Temple and Schur bounds for Fe₄ as a sulfide-bridged cubane

All 4 sites are Fe³⁺ (s = 5/2). H = Σ J Sᵢ·Sⱼ over 6 bonds (model values, cm⁻¹):
J = 300 on 1–2, 2–4, 3–4
J = 270 on 1–3
J = 250 on 2–3
J = 200 on 1–4
Bound E(S), the lowest energy of total spin S, and find the ground state's spin.

Bounds are rounded outwards (lower ones down, upper ones up), and the squared elements w and the terms of Schur's sum are rounded up. Errors and differences come from the printed numbers.

With S(…) summing spins, H is H₀ = 200 S₁·S₄ + 250 S₂·S₃ + 300 S(1,4)·S(2,3) plus V = −30 S₁·S₃. If S(1,4) and S(2,3) have spins a and b, H₀ has Kambe's levels ε = −50 a(a+1) − 25 b(b+1) + 150 S(S+1) − 3937.5. Also −30 S₁·S₃ ≥ −30×(5/2)×(5/2) = −187.5.

By Weyl, a sector's nth level is at least its nth ε − 187.5; ρ is this bound for n = 2. Its first Kambe state has ⟨H⟩ = η ≥ E, where each bond of V adds J × projection factors × the dot product of the groups it joins. V's squared elements w to other states follow from 6j symbols, and only nonzero ones are listed. Temple gives E ≥ η − Σw/(ρ − η) if η < ρ. The Schur complement gives E ≥ L if L < ρ and Σ w/(ε − 187.5 − L) ≤ η − L.

S = 0, 6 multiplets: (a, b) = (5, 5) at ε = −6187.5, (4, 4) at −5437.5, (3, 3) at −4837.5, (2, 2) at −4387.5, …
  η = −6187.5 − 30×(1/2)×(1/2)×(−30) = −5962.5, and ρ = −5625.
  To (4, 4) at −5437.5: w = 30²×275/144 < 1718.8
  Temple: E ≥ −5962.5 − 1718.8/337.5 ≥ −5967.60.
  Schur: L = −5967.52 works, as 1718.8/342.52 ≤ 5.0182 ≤ 5.02.

S = 1, 15 multiplets: (a, b) = (5, 5) at ε = −5887.5, (5, 4) at −5637.5, (4, 5) at −5387.5, (4, 4) at −5137.5, …
  η = −5887.5 − 30×(1/2)×(1/2)×(−29) = −5670, and ρ = −5825.
  To (5, 4) at −5637.5: w = 30²×3/8 = 337.5
  To (4, 5) at −5387.5: w = 30²×3/8 = 337.5
  To (4, 4) at −5137.5: w = 30²×11/6 = 1650
  Temple fails, as η ≥ ρ.
  Schur: L = −5827.22 works, as 337.5/2.22 + 337.5/252.22 + 1650/502.22 ≤ 152.028 + 1.339 + 3.286 = 156.653 ≤ 157.22.

Diagonalization certifies −5965.0545 ≤ E(0) ≤ −5965.0544. Errors from that upper end, relative to η − E ≈ −5962.5 + 5965.0544 = 2.5544, with Schur and Ritz keeping the lowest Kambe states exactly:
  Weyl: ≥ −6375 (16049%)
  Temple: ≥ −5967.60 (99.7%)
  1 state: ≥ −5967.52 (96.5%), ≤ −5962.5 (100%)
  2 states: ≥ −5965.0597 (0.21%), ≤ −5965.036 (0.72%)
  3 states: ≥ −5965.0546 (<0.01%), ≤ −5965.0543 (<0.01%)
With the true second level, about −5295.57, in place of ρ, Temple's formula would give −5962.5 − 1718.8/666.93 ≈ −5965.077, an error of 0.88%.

For other spins Weyl gives E(2) ≥ −5475 from (5, 5), E(3) ≥ −4575 from (5, 5), E(4) ≥ −3375 from (5, 5), and no less for the rest. So S = 0 is lowest, by between −5827.22 + 5965.0544 = 137.8344 and −5670 + 5965.0545 = 295.0545 cm⁻¹.